Four electrons in a triple well, in one dimension

Four electrons (ħ = m = 1) move in the continuum on the whole line, in the potential v(x) = −6/cosh²((x + 2)/0.75) − 6/cosh²(x/0.75) − 6.5/cosh²((x − 2)/0.75). They have the softened Coulomb repulsion w(r) = 2/√(r² + 0.25). E is the lowest singlet, and E′ the lowest triplet.

Bounds, including those on v, orbital energies and Onsager's cost, are rounded outwards (lower ones down, upper ones up). Gaps and the percentage recovered come from the printed numbers.

Cutting the line at ±7 with Neumann conditions can only lower E, and v ≥ −0.001 outside. With one, two, three or four electrons out there, their repulsion dropped and the rest bounded as below, the energy is at least −10.951 − 0.001 = −10.952, −8.601 − 2 × 0.001 = −8.603, −4.804 − 3 × 0.001 = −4.807 or −4 × 0.001 = −0.004. So a lower bound for |x| < 7 holds on the whole line, up to −10.952.

Inside the cuts, orbitals 1 to 6 have energies of at least −4.804, −4.521, −4.200, −2.220, −1.458, −0.584. Dropping w gives E ≥ −2 × 4.804 − 2 × 4.521 = −18.650.

Onsager: w is positive definite, so the four electrons with countercharges 1.2, 1 and 1.3 at −2, 0 and 2 have energy ≥ 0, self-terms included. In place of their repulsion, v gains 1.2w(|x + 2|) + w(|x|) + 1.3w(|x − 2|), at a cost of ½(4 + 1.2² + 1² + 1.3²)w(0) + 2.5w(2) + 1.56w(4) ≤ 19.460. The new levels inside the cuts give E ≥ 2 × 0.963 + 2 × 1.159 − 19.460 = −15.216, recovering 46% of w's effect (about 7.43).

A preliminary trial state gives E ≤ −11.19. Bazley's inequality w ≥ P[P(w + c)⁻¹P]⁻¹P − c holds for any projection P and shift c > 0. If P keeps the orbital products with energy under the cutoff −11.19 + 6c, all others stay at or above −11.19, and a finite matrix gives the bound. Projected singly, the pairs in the orbitals (1,1,2,2), even or odd under exchange, would trade means for harmonic means:
pair | number | ⟨w⟩ | 1/⟨1/(w + 0.1)⟩ − 0.1
(1,1) even | 1 | 2.202 | 1.605
(1,2) odd | 3 | 1.539 − 0.622 ≈ 0.917 | 0.796
(1,2) even | 1 | 1.539 + 0.622 ≈ 2.161 | 1.382
(2,2) even | 1 | 1.698 | 1.120
First order is about −18.650 + 2.202 + 3 × 0.917 + 2.161 + 1.698 ≈ −9.838. The cutoff −10.59 keeps 175 singlets and gives −11.281. The best trial state's main configurations in the first eight orbitals have these uncertified weights.
orbitals | energy | in that matrix's lowest state | in the best trial state
(1,1,2,2) | −2 × 4.804 − 2 × 4.521 = −18.650 | 0.5479 | 0.5442
(1,1,2,3) | −2 × 4.804 − 4.521 − 4.200 = −18.329 | 0.2503 | 0.2526
(1,1,3,3) | −2 × 4.804 − 2 × 4.200 = −18.008 | 0.0703 | 0.0694
(1,2,3,3) | −4.804 − 4.521 − 2 × 4.200 = −17.725 | 0.0299 | 0.0291
(1,2,2,3) | −4.804 − 2 × 4.521 − 4.200 = −18.046 | 0.0276 | 0.0230
(2,2,3,3) | −2 × 4.521 − 2 × 4.200 = −17.442 | 0.0161 | 0.0171
(1,1,2,6) | −2 × 4.804 − 4.521 − 0.584 = −14.713 | 0.0069 | 0.0076
all others | – | 0.0510 | 0.0570

Rayleigh–Ritz with walls at ±7 gives upper bounds, and gaps are relative to w's effect, 7.43.
c | cutoff | Neumann states | lower | upper | gap | time
0.1 | −10.59 | 175 | −11.281 | −11.208 | 0.98% | 0.14 s
0.5 | −8.19 | 453 | −11.252 | −11.218 | 0.46% | 0.30 s
1 | −5.19 | 1139 | −11.238 | −11.222 | 0.22% | 1.3 s
With fewer states, Neumann cuts at ±3 give −11.691 inside but only −12.820 outside, and walls there give −10.735. Neumann cuts at ±5 give −11.252 inside and −10.960 outside, and walls there give −11.217. Altogether −11.238 ≤ E ≤ −11.222.

The same method encloses the other state.
state | bound without w (inside the cuts) | main orbitals and weight | lower | upper | minus E
lowest triplet | −18.329 | (1,1,2,3), 84% | −11.149 | −11.133 | [0.073, 0.105]

Other repulsions give:
w | E | E′ − E (≥ 0 by Lieb–Mattis)
0.2/√(r² + 0.25) | [−17.8139, −17.8128] | [0.23182, 0.23375]
0.5/√(r² + 0.25) | [−16.6536, −16.6499] | [0.1698, 0.1817]
1/√(r² + 0.25) | [−14.807, −14.791] | [0.118, 0.150]
3/√(r² + 0.25) | [−9.65, −7.81] | [0, 1.91]